A lower bound worked in full for carbonyl cyanide (C₃N₂O) with C2–O at 1.7 Å, (4e, 4o)

The model geometry is planar C2v, with these bond lengths in Å: C1–N1, C3–N2 1.14; C1–C2, C2–C3 1.46; C2–O 1.19. Angles: N1–C1–C2 180°, C2–C3–N2 180°, C3–C2–C1 108°. From there C2–O is set to 1.7 Å, the pieces moving rigidly. H is the Coulomb Hamiltonian of 4 electrons in the 4 natural orbitals of a ¹A₁ CASSCF/6-31G solution, with 18 inner orbitals (9 a₁, 1 a₂, 1 b₁, 7 b₂) kept full.

Orbitals (C2v labels; main atomic weights):
1 (a₁): σ(C2–O); O 2p 56%, C2 2p 29%
2 (b₁): π(C2–O); O 2p 59%, C2 2p 36%
3 (b₁): π*(C2–O); C2 2p 50%, O 2p 41%
4 (a₁): σ*(C2–O); O 2p 43%, C2 2p 29%

With E_pq = Σ_σ a†_pσ a_qσ, and leaving out the constant energy of the nuclei and inner orbitals, H = Σ h_pq E_pq + ½ Σ (pq|rs)(E_pq E_rs − δ_qr E_ps). The integrals below, rounded to whole millihartrees (mEh), define this finite model, whose lower bounds say nothing about the continuum. Those not related to them by permutation symmetry are zero.
h₁₁ = −2178, h₂₂ = −1899, h₃₃ = −1720, h₄₄ = −1801, h₁₄ = −176, h₂₃ = −296
(11|11) = 582, (22|22) = 486, (33|33) = 481, (44|44) = 638, (11|22) = 484, (11|33) = 472, (11|44) = 596, (22|33) = 474, (22|44) = 507, (33|44) = 503
(12|12) = 29, (13|13) = 22, (14|14) = 208, (23|23) = 202, (24|24) = 26, (34|34) = 33
(11|14) = 49, (11|23) = 83, (12|13) = −3, (12|24) = −1, (12|34) = 28, (13|24) = 22, (13|34) = −7, (14|22) = 67, (14|23) = 167, (14|33) = 32, (14|44) = 57, (22|23) = 108, (23|33) = 61, (23|44) = 86, (24|34) = −2

Enclose its lowest singlet energy E by a trial state and a certificate short enough to check.

Energy bounds are rounded outwards (lower ones down, upper ones up), and floors on eigenvalues and the certificate's constant are rounded down. Gaps come from the printed energies.

The determinant Φ with occupations |2200⟩ has E₀ = 2h₁₁ + 2h₂₂ + (11|11) + (22|22) + 4(11|22) − 2(12|12) = −5208. These orthogonal functions have its spin:
E₃₂²Φ/2, with coupling to Φ (23|23) = 202, lies −2h₂₂ + 2h₃₃ − (22|22) + (33|33) − 4(11|22) + 4(11|33) + 2(12|12) − 2(13|13) = 319 above it
E₄₁²Φ/2, with coupling to Φ (14|14) = 208, lies −2h₁₁ + 2h₄₄ − (11|11) + (44|44) − 4(11|22) + 4(22|44) + 2(12|12) − 2(24|24) = 908 above it
E₃₂E₄₁Φ, with squared norm 4 and coupling to Φ −2(13|24) + 4(14|23) = 624
E₃₁²E₄₂²Φ/4, with coupling to Φ 0
On Φ and these, H − E₀ has the lower triangle [0; 202, 319; 208, 0, 908; 624, 612, 612, 4004; 0, 208, 202, 624, 1231]. The coefficients 1, −0.37, −0.17, −0.08, 0.12 give E ≤ −5208 − 192.5917/1.2058 ≤ −5367.72. Full CI, which is numerically exact, gives E ≤ −5378.057, so the correlation energy E₀ − E is 170.057 mEh.

On 4 electrons, H is a sum over pairs of K = (h + h′)/3 + v, where h and h′ act on the pair's two electrons and v is their repulsion. A singlet has on average 3 singlet and 3 triplet pairs. Each costs at least K's lowest eigenvalue for its spin (the D condition). The normalized pair 11 has 2×(−2178)/3 + 582 = −870.0, and 12 has (−2178 − 1899)/3 + 484 ± 29. Here are K's blocks, as rounded lower triangles, each with a floor on its eigenvalues that was proved by exact elimination.
Singlet 11, 14, 22, 23, 33, 44: [−870.0; −13.7, −522.3; 29.0, −1.4, −780.0; −4.2, 50.0, 13.2, −530.3; 22.0, −9.9, 202.0, −53.3, −665.7; 208.0, −2.4, 26.0, −2.8, 33.0, −562.7] ≥ −977.4
Singlet 12, 13, 24, 34: [−846.0; −18.7, −805.3; 7.3, 195.0, −700.3; 189.0, −33.7, −14.7, −637.7] ≥ −964.7
Triplet 12, 13, 24, 34: [−904.0; −12.7, −849.3; −9.3, −139.0, −752.3; −145.0, 19.7, −10.7, −703.7] ≥ −983.0
Triplet 14, 23: [−938.3; 6.0, −934.3] ≥ −942.7
So E ≥ −3×977.4 − 3×983.0 = −5881.2, a gap of 296% of the correlation energy.

Holes give the Q condition. The full shell has the Fock elements F₁₁ = −2178 + 582 + 2×484 − 29 + 2×472 − 22 + 2×596 − 208 = 1249, F₂₂ = −1899 + 486 + 2×484 − 29 + 2×474 − 202 + 2×507 − 26 = 1260, F₃₃ = −1720 + 481 + 2×472 − 22 + 2×474 − 202 + 2×503 − 33 = 1402, F₄₄ = −1801 + 638 + 2×596 − 208 + 2×507 − 26 + 2×503 − 33 = 1782, F₁₄ = 136 and F₂₃ = 216, and the energy tr(h + F) = −1905. Its 4 holes have −F for h and the same repulsion, and form 3 singlet and 3 triplet pairs.
Singlet 11, 14, 22, 23, 33, 44: [−250.7; 5.2, −206.3; 29.0, −1.4, −354.0; −4.2, 50.0, 50.9, −211.3; 22.0, −9.9, 202.0, −15.6, −453.7; 208.0, 16.5, 26.0, −2.8, 33.0, −550.0] ≥ −659.7
Singlet 12, 13, 24, 34: [−323.3; 8.0, −389.7; 20.7, 195.0, −481.0; 189.0, −20.3, 12.0, −525.3] ≥ −651.2
Triplet 12, 13, 24, 34: [−381.3; 14.0, −433.7; −22.7, −139.0, −533.0; −145.0, 6.3, 16.0, −591.3] ≥ −668.4
Triplet 14, 23: [−622.3; 6.0, −615.3] ≥ −625.8
So E ≥ −1905 − 3×659.7 − 3×668.4 = −5889.3, a gap of 301%.

Subtracting squares first does better. Let γ_pq = ⟨E_pq⟩ and Γ_pq,rs = Σ_στ ⟨a†_pσ a†_qτ a_sτ a_rσ⟩ = Γ_qp,sr = Γ_rs,pq in a real state, so that ⟨H⟩ = Σ h_pq γ_pq + ½ Σ (pr|qs) Γ_pq,rs. ‖B‖² is ⟨B†B⟩ summed over any spin components, P†_pq = a†_p↑a†_q↓ + a†_q↑a†_p↓ (one term if p = q), and σ_pq = a†_p σ a_q with Pauli's matrices.
s₁ = ‖E₁₄ + 0.8E₂₃ + 0.51E₃₂ + 0.33E₄₁‖² = 0.1089γ₁₁ + 0.2601γ₂₂ + 0.64γ₃₃ + γ₄₄ + 1.1089Γ₁₄,₄₁ + 0.9001Γ₂₃,₃₂ + 0.66Γ₁₁,₄₄ + 1.548Γ₁₂,₄₃ + 1.9366Γ₁₃,₄₂ + 0.816Γ₂₂,₃₃
s₂ = ‖σ₁₄ − 0.2σ₄₁ − 0.14σ₃₂‖² = 0.12γ₁₁ + 0.0588γ₂₂ + 3γ₄₄ − 2.08Γ₁₄,₁₄ − 1.04Γ₁₄,₄₁ − 0.0392Γ₂₃,₂₃ − 0.0196Γ₂₃,₃₂ + 1.2Γ₁₁,₄₄ + 0.56Γ₁₂,₃₄ + 0.28Γ₁₂,₄₃ − 0.112Γ₁₃,₂₄ − 0.056Γ₁₃,₄₂
s₃ = ‖E₁₂ + 0.57E₄₃ + 0.1E₁₃‖² = γ₂₂ + 0.3349γ₃₃ + 0.2γ₂₃ + Γ₁₂,₂₁ + 0.01Γ₁₃,₃₁ + 0.3249Γ₃₄,₄₃ + 0.2Γ₁₂,₃₁ + 1.14Γ₁₃,₂₄ + 0.114Γ₁₃,₃₄
s₄ = ‖P†₁₄ − 0.55P†₁₁ + 0.26P†₂₃ − 0.26P†₄₄‖² = 2.5053 − 1.3025γ₁₁ − 0.0676γ₂₂ − 0.0676γ₃₃ − 1.0676γ₄₄ + 1.62γ₁₄ + 0.15125Γ₁₁,₁₁ + Γ₁₄,₁₄ + Γ₁₄,₄₁ + 0.0676Γ₂₃,₂₃ + 0.0676Γ₂₃,₃₂ + 0.0338Γ₄₄,₄₄ − 1.1Γ₁₁,₁₄ − 0.286Γ₁₁,₂₃ + 0.143Γ₁₁,₄₄ + 0.52Γ₁₄,₂₃ + 0.52Γ₁₄,₃₂ − 0.52Γ₁₄,₄₄ − 0.1352Γ₂₃,₄₄
s₅ = ‖P†₂₂ + 0.75P†₁₁ + 0.43P†₃₃ + 0.21P†₄₄‖² = 1.7915 − 0.5625γ₁₁ − γ₂₂ − 0.1849γ₃₃ − 0.0441γ₄₄ + 0.28125Γ₁₁,₁₁ + 0.5Γ₂₂,₂₂ + 0.09245Γ₃₃,₃₃ + 0.02205Γ₄₄,₄₄ + 0.75Γ₁₁,₂₂ + 0.3225Γ₁₁,₃₃ + 0.1575Γ₁₁,₄₄ + 0.43Γ₂₂,₃₃ + 0.21Γ₂₂,₄₄ + 0.0903Γ₃₃,₄₄
s₆ = ‖E₁₄ + 0.24E₃₂ − 0.22E₃₃ + 0.19E₄₁‖² = 0.0361γ₁₁ + 0.0576γ₂₂ + 0.0484γ₃₃ + γ₄₄ − 0.1056γ₂₃ + 1.0361Γ₁₄,₄₁ + 0.0576Γ₂₃,₃₂ + 0.0484Γ₃₃,₃₃ + 0.38Γ₁₁,₄₄ + 0.48Γ₁₂,₄₃ + 0.0912Γ₁₃,₄₂ − 0.5236Γ₁₃,₄₃ − 0.1056Γ₂₃,₃₃
s₇ = ‖P†₂₂ + 0.38P†₂₃ + 0.3P†₃₃‖² = 1.3788 − 1.1444γ₂₂ − 0.2344γ₃₃ − 0.988γ₂₃ + 0.5Γ₂₂,₂₂ + 0.1444Γ₂₃,₂₃ + 0.1444Γ₂₃,₃₂ + 0.045Γ₃₃,₃₃ + 0.76Γ₂₂,₂₃ + 0.3Γ₂₂,₃₃ + 0.228Γ₂₃,₃₃
s₈ = ‖E₁₃ − 0.1E₁₂‖² = 0.01γ₂₂ + γ₃₃ − 0.2γ₂₃ + 0.01Γ₁₂,₂₁ + Γ₁₃,₃₁ − 0.2Γ₁₂,₃₁

In ⟨H⟩ − 161s₁ − 27.9s₂ − 38.4s₃ − 34s₄ − 30s₅ − 95s₆ − 63.3s₇ − 33.3s₈, these coefficients change:
constant: −2.5053×34 − 1.7915×30 − 1.3788×63.3 ≥ −226.21
γ₁₁: −2178 − 0.1089×161 − 0.12×27.9 + 1.3025×34 + 0.5625×30 − 0.0361×95 ≈ −2141.15
γ₂₂: −1899 − 0.2601×161 − 0.0588×27.9 − 38.4 + 0.0676×34 + 30 − 0.0576×95 + 1.1444×63.3 − 0.01×33.3 ≈ −1881.98
γ₃₃: −1720 − 0.64×161 − 0.3349×38.4 + 0.0676×34 + 0.1849×30 − 0.0484×95 + 0.2344×63.3 − 33.3 ≈ −1851.12
γ₄₄: −1801 − 161 − 3×27.9 + 1.0676×34 + 0.0441×30 − 95 ≈ −2103.08
γ₁₄: −352 − 1.62×34 = −407.08
γ₂₃: −592 − 0.2×38.4 + 0.1056×95 + 0.988×63.3 + 0.2×33.3 ≈ −520.45
Γ₁₁,₁₁: 291 − 0.15125×34 − 0.28125×30 = 277.42
Γ₁₂,₂₁: 29 − 38.4 − 0.01×33.3 ≈ −9.73
Γ₁₃,₃₁: 22 − 0.01×38.4 − 33.3 ≈ −11.68
Γ₁₄,₁₄: 596 + 2.08×27.9 − 34 ≈ 620.03
Γ₁₄,₄₁: 208 − 1.1089×161 + 1.04×27.9 − 34 − 1.0361×95 ≈ −73.95
Γ₂₂,₂₂: 243 − 0.5×30 − 0.5×63.3 = 196.35
Γ₂₃,₂₃: 474 + 0.0392×27.9 − 0.0676×34 − 0.1444×63.3 ≈ 463.65
Γ₂₃,₃₂: 202 − 0.9001×161 + 0.0196×27.9 − 0.0676×34 − 0.0576×95 − 0.1444×63.3 ≈ 40.72
Γ₃₃,₃₃: 240.5 − 0.09245×30 − 0.0484×95 − 0.045×63.3 = 230.28
Γ₃₄,₄₃: 33 − 0.3249×38.4 ≈ 20.52
Γ₄₄,₄₄: 319 − 0.0338×34 − 0.02205×30 ≈ 317.19
Γ₁₁,₁₄: 98 + 1.1×34 = 135.4
Γ₁₁,₂₂: 29 − 0.75×30 = 6.5
Γ₁₁,₂₃: −6 + 0.286×34 ≈ 3.72
Γ₁₁,₃₃: 22 − 0.3225×30 ≈ 12.33
Γ₁₁,₄₄: 208 − 0.66×161 − 1.2×27.9 − 0.143×34 − 0.1575×30 − 0.38×95 ≈ 22.57
Γ₁₂,₃₁: −6 − 0.2×38.4 + 0.2×33.3 = −7.02
Γ₁₂,₃₄: 44 − 0.56×27.9 ≈ 28.38
Γ₁₂,₄₃: 334 − 1.548×161 − 0.28×27.9 − 0.48×95 = 31.36
Γ₁₃,₂₄: 56 + 0.112×27.9 − 1.14×38.4 ≈ 15.35
Γ₁₃,₃₄: −14 − 0.114×38.4 ≈ −18.38
Γ₁₃,₄₂: 334 − 1.9366×161 + 0.056×27.9 − 0.0912×95 ≈ 15.11
Γ₁₃,₄₃: 64 + 0.5236×95 ≈ 113.74
Γ₁₄,₂₃: 56 − 0.52×34 = 38.32
Γ₁₄,₃₂: 44 − 0.52×34 = 26.32
Γ₁₄,₄₄: 114 + 0.52×34 = 131.68
Γ₂₂,₂₃: 216 − 0.76×63.3 ≈ 167.89
Γ₂₂,₃₃: 202 − 0.816×161 − 0.43×30 − 0.3×63.3 ≈ 38.73
Γ₂₂,₄₄: 26 − 0.21×30 = 19.7
Γ₂₃,₃₃: 122 + 0.1056×95 − 0.228×63.3 ≈ 117.6
Γ₂₃,₄₄: −4 + 0.1352×34 ≈ 0.6
Γ₃₃,₄₄: 33 − 0.0903×30 ≈ 30.29
Sharing each, unrounded, among its equal moments gives new integrals, and a new K.
Singlet 11, 14, 22, 23, 33, 44: [−872.59; −0.21, −868.66; 6.50, −1.41, −861.96; 2.63, 32.32, −3.95, −739.99; 12.33, −9.90, 38.73, −39.52, −773.52; 22.57, −2.84, 19.70, 0.42, 30.29, −767.67] ≥ −877.91
Singlet 12, 13, 24, 34: [−866.78; −7.25, −870.44; −1.85, 15.23, −795.35; 29.87, −20.16, −2.74, −794.54] ≥ −877.93
Triplet 12, 13, 24, 34: [−847.31; −0.23, −847.07; −0.15, 0.12, −847.35; −1.49, 1.79, 1.26, −835.59] ≥ −847.52
Triplet 14, 23: [−720.76; 6.00, −821.43] ≥ −821.79
So E ≥ −226.21 − 3×877.93 − 3×847.52 = −5402.56, a gap of 14%, and with the short trial state −5402.56 ≤ E ≤ −5367.72.

What each square buys, with the weights optimized afresh each time:
square | E ≥ with those up to it | E ≥ with all but it
s₁ | −5555.4 | −5782
s₂ | −5503.4 | −5428.9
s₃ | −5485.0 | −5465.8
s₄ | −5469.4 | −5444.4
s₅ | −5447.9 | −5436.5
s₆ | −5443.5 | −5441.5
s₇ | −5423.5 | −5443.5
s₈ | −5402.0 | −5423.5

A semidefinite program over all squares of aa, a†a† and a†a (DQG) certifies −5386.30 (a gap of 4.8%, in 0.05 s). Adding T1 and T2′, the sums of two squares of cubic operators whose three-electron terms cancel, gives −5379.265 (a gap of 0.71%, in 0.2 s).